A band-filling lower bound for the Hubbard model on the triangular tube at n = 1

Spin-½ electrons move on an infinite one-dimensional lattice with sites A, B and C in each cell. Each cell's bonds, with the far end's cell offset in brackets, are of two types:
  α (legs): A–A(1), B–B(1), C–C(1), with t = 1
  β (rungs): A–B, A–C, B–C, with t = 0.7
Each site has four bonds.

  H = −Σ_bonds t T_ij + Σ_sites U d_i,

with T_ij = Σ_σ (c†_iσ c_jσ + h.c.), n_i = n_i↑ + n_i↓ and d_i = n_i↑ n_i↓. Here U = 16. There is n = 1 electron per site, and e is the ground-state energy per site. How well does Pauli's principle for the Hubbard operators bound e?

Bounds are rounded outwards (lower ones down, upper ones up). Gaps and percentages come from the printed numbers.

All sites are equivalent, so a ground state averaged over lattice symmetries and spin rotations has ⟨n_iσ⟩ = 1/2. Split c_σ into ξ_σ = c_σ(1 − n_−σ) and η_σ = c_σ n_−σ. Their mean anticommutators are 1/2 and 1/2, with no cross term. On a site Σ_σ η†η = 2d and ξ†η = 0, so for any μ and λ, H − μN is a quadratic form in (ξ, η). Each level ε of the hopping matrix gives it the block [[ε − μ, ε − λ], [ε − λ, ε − μ + 8]]. Since 0 ≤ A†A ≤ {A, A†} for any sum A of these operators, the matching block of occupations lies between 0 and diag(1/2, 1/2). Its least energy f is the sum of the negative eigenvalues of that diagonal matrix times the form's block. They solve E² − τE + D = 0, with τ the product's trace and D its determinant. With both spins,
  e ≥ μ + 2 avg f(ε),
where avg is the mean over the levels.

At wave number k the levels solve ε³ + (6 cos k)ε² + (4.53 + 6 cos 2k)ε + 0.686 + 3.06 cos k + 2 cos 3k = 0. Let w sum the products of t over the walks of j steps from A to each site. By j:
    1: 1 on A(−1), A(1); 0.7 on B, C. Σw² = 2.98.
    2: 2.98 on A; 1.4 on B(−1), C(−1), B(1), C(1); 1 on A(−2), A(2); 0.49 on B, C. Σw² = 19.2006.
    3: 5.94 on A(−1), A(1); 5.229 on B, C; 2.1 on B(−2), C(−2), B(2), C(2); 1.47 on B(−1), C(−1), B(1), C(1); 1 on A(−3), A(3); 0.686 on A. Σw² ≈ 154.01.
    4: 19.2006 on A; 12.516 on B(−1), C(−1), B(1), C(1); 9.88 on A(−2), A(2); 7.0805 on B, C; 2.94 on B(−2), C(−2), B(2), C(2); 2.8 on B(−3), C(−3), B(3), C(3); 2.744 on A(−1), A(1); 1 on A(−4), A(4). Σw² ≈ 1373.8.
The moment M_j = avg ε^j is (−1)^j w at the start, and M_2j = Σw². These and longer walks give M_1 = 0, M_2 = 2.98, M_3 = −0.686, M_4 = 19.2006, M_5 = −15.4007, M_6 ≈ 154.01, M_7 ≈ −218.11 and M_8 ≈ 1373.8. Numbers marked ≈ are rounded from exact fractions, which the later steps use.

A site's |t| add up to 3.4, so x = ε/3.4 lies in [−1, 1], and any polynomial p(x) ≤ f there gives a bound. It suffices that p ≤ 0, p ≤ τ and p² − τp + D ≥ 0, which exact root isolation confirms. The mean of x^j is M_j/3.4^j, shown rounded where it is long.
  μ = 3.3, λ = 0: τ = ε + 0.7, D = 0.35ε − 3.8775, p = −0.663x² + 1.7x − 1.658, and 3.3 + 2(−1.658 − 0.663 × 149/578) gives e ≥ −0.3579.
  μ = 3.3, λ = 0: τ = ε + 0.7, D = 0.35ε − 3.8775, p = 0.088x⁴ − 0.713x² + 1.7x − 1.651, and 3.3 + 2(−1.651 − 0.713 × 149/578 + 0.088 × 0.14368) gives e ≥ −0.3444.
For the last, with each entry rounded from its exact value:
ε | τ | D | roots | f | p
−3.4 | −2.700 | −5.068 | −3.975, 1.275 | −3.975 | −3.976
−2.55 | −1.850 | −4.770 | −3.297, 1.447 | −3.297 | −3.299
−1.7 | −1.000 | −4.473 | −2.673, 1.673 | −2.673 | −2.674
−0.85 | −0.150 | −4.175 | −2.120, 1.970 | −2.120 | −2.120
0 | 0.700 | −3.878 | −1.650, 2.350 | −1.650 | −1.651
0.85 | 1.550 | −3.580 | −1.270, 2.820 | −1.270 | −1.270
1.7 | 2.400 | −3.283 | −0.973, 3.373 | −0.973 | −0.974
2.55 | 3.250 | −2.985 | −0.747, 3.997 | −0.747 | −0.749
3.4 | 4.100 | −2.688 | −0.575, 4.675 | −0.575 | −0.576

Upper bounds come from trial states. Uncorrelated sites, filled at random so as to minimize just the on-site terms, have energy 0. A Hartree–Fock state in a doubled cell (local spins up to 0.49, hardly any net spin) gives e ≤ −0.1689. Matrix-product states of bond dimension 16, 40 and 100 give e ≤ −0.1823, −0.1987 and −0.2071. A gap is the distance from a lower bound to −0.2071, relative to the energy 0.2071 gained over the uncorrelated sites.

Higher degrees use longer walks:
highest degree allowed | μ | λ | lower bound | gap | seconds
2 | 3.3 | 0 | −0.3579 | 73% | 0.3
4 | 3.3 | 0 | −0.3444 | 66% | 0.3
6 | 3.3 | 0 | −0.3444 | 66% | 0.4
8 | 3.89 | 0.01 | −0.3421 | 65% | 0.4
12 | 5.6 | 0.01 | −0.3421 | 65% | 0.6
16 | 5.53 | 0.01 | −0.3421 | 65% | 0.7
24 | 5.53 | 0.01 | −0.3421 | 65% | 1

Bounding the two parts of H separately gives −1.4434 for the free band (at degree 24) and 0 for the on-site term, a gap of 597%. The table's last row closes 89% of that. With λ = μ, so that no multiple of ξ†η = 0 is added to H − μ Σ c†c, degree 24 gives −0.7172 in place of −0.3421.

Anderson's bound instead spreads one cell of H − μN over equivalent terms of an operator h on the sites A0 B0 A1 B1 C1 A2, numbered from 1, and takes its lowest level over all particle numbers. Sites are named by position, so B1 is site B of cell 1. The best weights, at μ = 8.07, round to
  h = −1.49 T_13 − 0.09 T_24 − 1.42 T_36 − 0.1 T_12 − 0.98 T_34 − 0.86 T_35 − 0.16 T_45 + 3.46 d_1 − 0.03 d_2 + 39.18 d_3 + 2.6 d_4 + 0.51 d_5 + 2.28 d_6 − 1.77 n_1 + 0.02 n_2 − 19.58 n_3 − 1.36 n_4 − 0.36 n_5 − 1.16 n_6.
With 0, 1, 2, … electrons the lowest levels are about 0.00, −19.90, −22.21, −23.58, −24.71, −25.053, −25.052, −25.049, −24.88, −23.79, −22.54, −20.34, −0.42. The proved minimum gives e ≥ [−25.0527 + 8.07 × 3]/3 = −0.2809. A separate certificate, not shown, has less rounded coefficients, and its own minimum over all particle numbers gives −0.2807.
Below, U varies, and new upper bounds are from mean-field states.
U | separate parts | degree 24 | cluster | upper bound
4 | −1.4434 | −0.8455 | −0.9725 | −0.5888
8 | −1.4434 | −0.5801 | −0.5766 | −0.3272
16 | −1.4434 | −0.3421 | −0.2807 | −0.2071
32 | −1.4434 | −0.1819 | −0.1310 | −0.0852
64 | −1.4434 | −0.0926 | −0.0624 | −0.0427
The cluster beats the degree-24 bound at U = 8, 16, 32 and 64.

Result: −0.2807 ≤ e ≤ −0.2071, a gap of 36%. The lower bound comes from the separate certificate for the cluster. The best mean-field energy found, −0.1689, is too high by 0.0382 to 0.1118.